Delsarte–Yudin bounds for 48 particles on the sphere S² with the soft-core repulsion 1/(1 + (r/0.6)⁶)

N = 48 classical particles lie on the unit sphere in ℝ³, and r is the chord between two. The energy E sums 1/(1 + (r/0.6)⁶) over all 1128 pairs, and E₀ is its minimum. Particles may coincide.

Bounds are rounded outwards (lower ones down, upper ones up). Gaps and the slack on the trial come from the printed bounds, and shares of the slack are rounded so that they add up.

Write 1/(1 + (r/0.6)⁶) as f(t), with t = x·y = 1 − r²/2. The zonal polynomials of S² are P₁ = t, P₂ = (3t² − 1)/2, P₃ = (5t³ − 3t)/2, P₄ = (35t⁴ − 30t² + 3)/8, P₅ = (63t⁵ − 70t³ + 15t)/8, … By the addition theorem, each structure factor S_k = 1 + (1/24) Σ_pairs P_k(t) is a sum of squares. For h = Σ c_k P_k,
E = 1152 c₀ − 24 h(1) + Σ_pairs (f − h) + 24 Σ_(k≥1) c_k S_k,
so E₀ ≥ 1152 c₀ − 24 h(1) if h ≤ f and c₁, c₂, … ≥ 0. Numerically f = 0.108 + 0.271 P₁ + 0.323 P₂ + 0.275 P₃ + 0.173 P₄ + 0.0634 P₅ − 0.0204 P₆ − 0.0653 P₇ − 0.0744 P₈ + … The negative P₆ term rules out h = f.

Linear programs find h, and interval arithmetic proves h ≤ f. The dual optimum (uncertified) gives a particle w partners at each contact point t, and its first negative S_k shows the least degree worth trying next.
degree | t (w) with w ≥ 0.01 | f(t) | lower bound | next S_k ≤ −0.002 (k ≤ 30) | seconds
1 | −0.021 (47) | 0.005 | 6.1 | S₂ = −22 | 0.07
2 | −1 (11.7), 0.304 (35.3) | 0.001, 0.017 | 14.6 | S₃ = −24 | 0.05
3 | −0.587 (23.4), 0.542 (23.6) | 0.001, 0.057 | 33.1 | S₄ = −17 | 0.04
4 | −1 (5.2), −0.308 (24), 0.65 (17.8) | 0.001, 0.003, 0.12 | 52.8 | S₅ = −17 | 0.06
5 | −0.792 (12.3), −0.075 (19.9), 0.669 (13.8), 1 (1) | 0.001, 0.005, 0.139, 1 | 72.15 | S₆ = −8.5 | 0.05
7 | −1 (2.2), −0.676 (12.5), −0.035 (17.1), 0.636 (13.7), 1 (1.6) | 0.001, 0.001, 0.005, 0.108, 1 | 75.14 | S₉ = −2.7 | 0.06
9 | −0.979 (2.7), −0.659 (12.3), −0.026 (16.9), 0.639 (13.5), 1 (1.5) | 0.001, 0.001, 0.005, 0.11, 1 | 75.18 | S₁₀ = −4.1 | 0.07
12 | −1 (1.7), …, −0.166 (7.9), 0.058 (10.3), 0.643 (13.2), 1 (1.5) | 0.001, …, 0.004, 0.007, 0.114, 1 | 75.45 | S₁₉ = −0.79 | 0.09
30 | −0.996 (1.9), …, −0.156 (8.1), 0.062 (9.9), 0.643 (13.2), 1 (1.5) | 0.001, …, 0.004, 0.007, 0.114, 1 | 75.45 | – | 0.2

The best of 300 descents puts the particles on 18 sites, to within r = 0.02: 12 sites holding 3 and 6 sites holding 2. Between sites t runs from −0.999 to 0.699. Its S_k start 0.020, 0.0028, 0.035, 0.033, 0.16, 0.49, 9.7, 5.8. Its verified energy gives 75.45 ≤ E₀ ≤ 77.52. Random positions average 122.35, so the correlation energy (the amount that the upper bound saves) is 44.83. Relative to the correlation energy, the gap is 159% at degree 1, 140% at 2, 99% at 3, 55% at 4, 12% at 5, 5.3% at 7, 5.2% at 9, 4.6% at 12 and 4.6% at 30.

A short certificate is exactly
h = 0.08592 + 0.2153 P₁ + 0.2552 P₂ + 0.2178 P₃ + 0.1411 P₄ + 0.0665 P₅ + 0.0181 P₆,
with h ≤ f proved on 23 subintervals. It has h(1) = 0.99992 against f(1) = 1, so E₀ ≥ 74.98. Its slack on the trial is 2.54. From unrounded values, the S_k supply 35.0% of that, including S₁ (4.2%), S₃ (7.2%), S₄ (4.4%), S₅ (10.1%) and S₆ (8.4%). The table shares out the rest, assigning the trial's pairs to the nearest local minimum of f − h.
t | P₁, P₂, P₃, P₄, P₅, P₆ | f | h | pairs | share of slack
−1 | −1, 1, −1, 1, −1, 1 | 0.00073 | 0.00072 | 73 | 3.7%
−0.675 | −0.675, 0.183, 0.244, −0.425, 0.322, −0.044 | 0.00124 | 0.00106 | 262 | 8.5%
−0.035 | −0.035, −0.498, 0.052, 0.37, −0.065, −0.304 | 0.00523 | 0.00508 | 400 | 14.6%
0.636 | 0.636, 0.107, −0.311, −0.426, −0.239, 0.076 | 0.10788 | 0.10776 | 351 | 38.0%
1 | 1, 1, 1, 1, 1, 1 | 1.00000 | 0.99992 | 42 | 0.2%

The same h gives E₀ ≥ 0.04296N² − 0.49996N for every N.
N | lower | trial's sites × occupancy | upper
46 | 67.90 | 10×3 + 8×2 | 70.55
47 | 71.40 | 9×3 + 10×2 | 74.18
48 | 74.98 | 12×3 + 6×2 | 77.52
49 | 78.64 | 9×3 + 11×2 | 81.58
50 | 82.40 | 1×4 + 11×3 + 6×2 + 1×1 | 85.92

Must particles come close? If all pairs have r ≥ r₀, h ≤ f is only needed there, and degree 30 gives E ≥ 75.72 for r₀ = 0.05, E ≥ 76.68 for r₀ = 0.1 and E ≥ 81.09 for r₀ = 0.2. The last exceeds the upper bound, so every ground state has a pair with r < 0.2.